Free energy of the spin-½ transverse-field Ising antiferromagnet on the stacked Lieb lattice with two types of bond at T = 3

The infinite stacked Lieb lattice has sites A, B and C in each cell (x,y,z). With a bare letter meaning cell 0, the bonds of type 1 are the translates of A–B, A–B(−1,0,0), A–C, A–C(0,−1,0), B–B(0,0,1) and C–C(0,0,1); those of type 2 are the translates of A–A(0,0,1). Each site has Pauli matrices X, Y, Z, and H is the sum of XᵢXⱼ over bonds of type 1, (1/4) XᵢXⱼ over bonds of type 2 and −2 Zᵢ over sites. Bound f = −T ln tr e^(−H/T) per site.

Bounds are rounded outwards (lower ones down, upper ones up). Gaps and their scale Δ come from the printed numbers, and Δ is rounded up.

Cover the lattice with copies of a tile of N sites. The product of their Gibbs states gives Nf ≤ −T ln tr e^(−H_tile/T) + ⟨cut bonds⟩ (Gibbs–Bogoliubov). For a lower bound, put bonds related by H's symmetries in one class, and divide each coupling in the tile by the share of its class that the tiles keep. H is then the mean of that tiling's symmetric images, and as f is concave in H, Nf is at least the scaled tile's free energy.

The tile 1 = A, 2 = B, 3 = C has these levels.
even number of ↓: on ↑↑↑, ↑↓↓, ↓↑↓, ↓↓↑, [−6, 0, 1, 1; 0, 2, 1, 1; 1, 1, 2, 0; 1, 1, 0, 2] gives −6.250, 0.727, 2, 3.523
odd number of ↓: on ↑↑↓, ↑↓↑, ↓↑↑, ↓↓↓, [−2, 0, 1, 1; 0, −2, 1, 1; 1, 1, −2, 0; 1, 1, 0, 6] gives −3.523, −2, −0.727, 6.250
With them unrounded, the trace is e^(2.08) + e^(1.17) + e^(2/3) + e^(0.24) + e^(−0.24) + … ≈ 16.22, and the cut bonds average zero, so f ≤ −2.7862. It lacks a class of bond, and so gives no lower bound.

These are the bounds from the tiles found to keep the most squared coupling, with times that leave out that search.
N | bonds kept | f ≥ | f ≤ | time
3 | 2 of 7 | – | −2.7862 | <0.01 s
6 | 7 of 14 | −3.2347 | −2.8320 | 0.02 s
9 | 12 of 21 | −3.1901 | −2.8474 | 0.1 s

Now order the sites by z, then y, then x, then letter. Give each a shield, a few earlier sites, and let h be its bonds to earlier sites plus its field. By strong subadditivity, f is at least the mean over sites of ⟨h⟩ − T[S(site and shield) − S(shield)]. Each term alone is at least −T ln λmax(R), where R is e^(−h/T) traced over the site.
A has the earlier neighbours B(−1,0,0), C(0,−1,0), A(0,0,−1), and R has eigenvalues 2.469 (×4), 2.837 (×2), 3.094 (×2). Its shield then grows by C(0,0,−1).
B has the earlier neighbours A, B(0,0,−1), and R has eigenvalues 2.461 (×2), 2.957 (×2). Its shield then grows by C(1,−1,0), A(1,0,−1).
C has the earlier neighbours A, C(0,0,−1), and R has eigenvalues 2.461 (×2), 2.957 (×2). Its shield then grows by A(0,1,−1), B(0,1,−1).
So −ln(3.094 × 2.957 × 2.957) gives f ≥ −3.30. The Markov entropy decomposition instead minimizes that mean over density matrices that agree wherever their images under H's symmetries overlap, with shields grown to k sites. Its gap to the best tiling's f ≤ −2.8474 is given relative to Δ = 0.958, the most that the best lower bound lets f lie below −T ln 2.
k | unknown averages | f ≥ | gap/Δ | time
2 | 56 | −3.1915 | 36% | 0.1 s
3 | 129 | −3.0642 | 23% | 0.2 s
4 | 586 | −3.0370 | 20% | 3 s

These are some uncertified averages in the density matrices that attain those bounds, with a dash where none of them holds the sites.
average | k = 2 | k = 3 | k = 4
⟨XX⟩ on A, B | −0.478 | −0.426 | −0.396
⟨XX⟩ on B, B(0,0,1) | −0.475 | −0.394 | −0.367
⟨XX⟩ on A, A(0,0,1) | −0.472 | −0.310 | −0.282
⟨Z⟩ on A | 0.435 | 0.463 | 0.474
⟨Z⟩ on B | 0.445 | 0.489 | 0.495
⟨XX⟩ on B(−1,0,0), C(0,−1,0) | 0.805 | 0.431 | 0.314
⟨XX⟩ on B(−1,0,0), A(0,0,−1) | 0.816 | 0.423 | 0.359
⟨XX⟩ on A, C(1,−1,0) | – | −0.699 | −0.566
⟨XX⟩ on B(0,0,−1), C(1,−1,0) | – | −0.607 | −0.292

With translations as the only lattice symmetry, k = 3 gives −3.1450. For comparison, the high-temperature series −T ln 2 − (289/96)T⁻¹ + (35585/9216)T⁻³ is no bound. It is set beside the bounds on f here.
T | k = 3 ≥ | tiles ≤ | series
12 | −8.575 | −8.529 | −8.566
6 | −4.675 | −4.573 | −4.643
3 | −3.065 | −2.847 | −2.940
3/2 | −2.635 | −2.279 | −1.903
3/4 | −2.591 | −2.166 | 4.619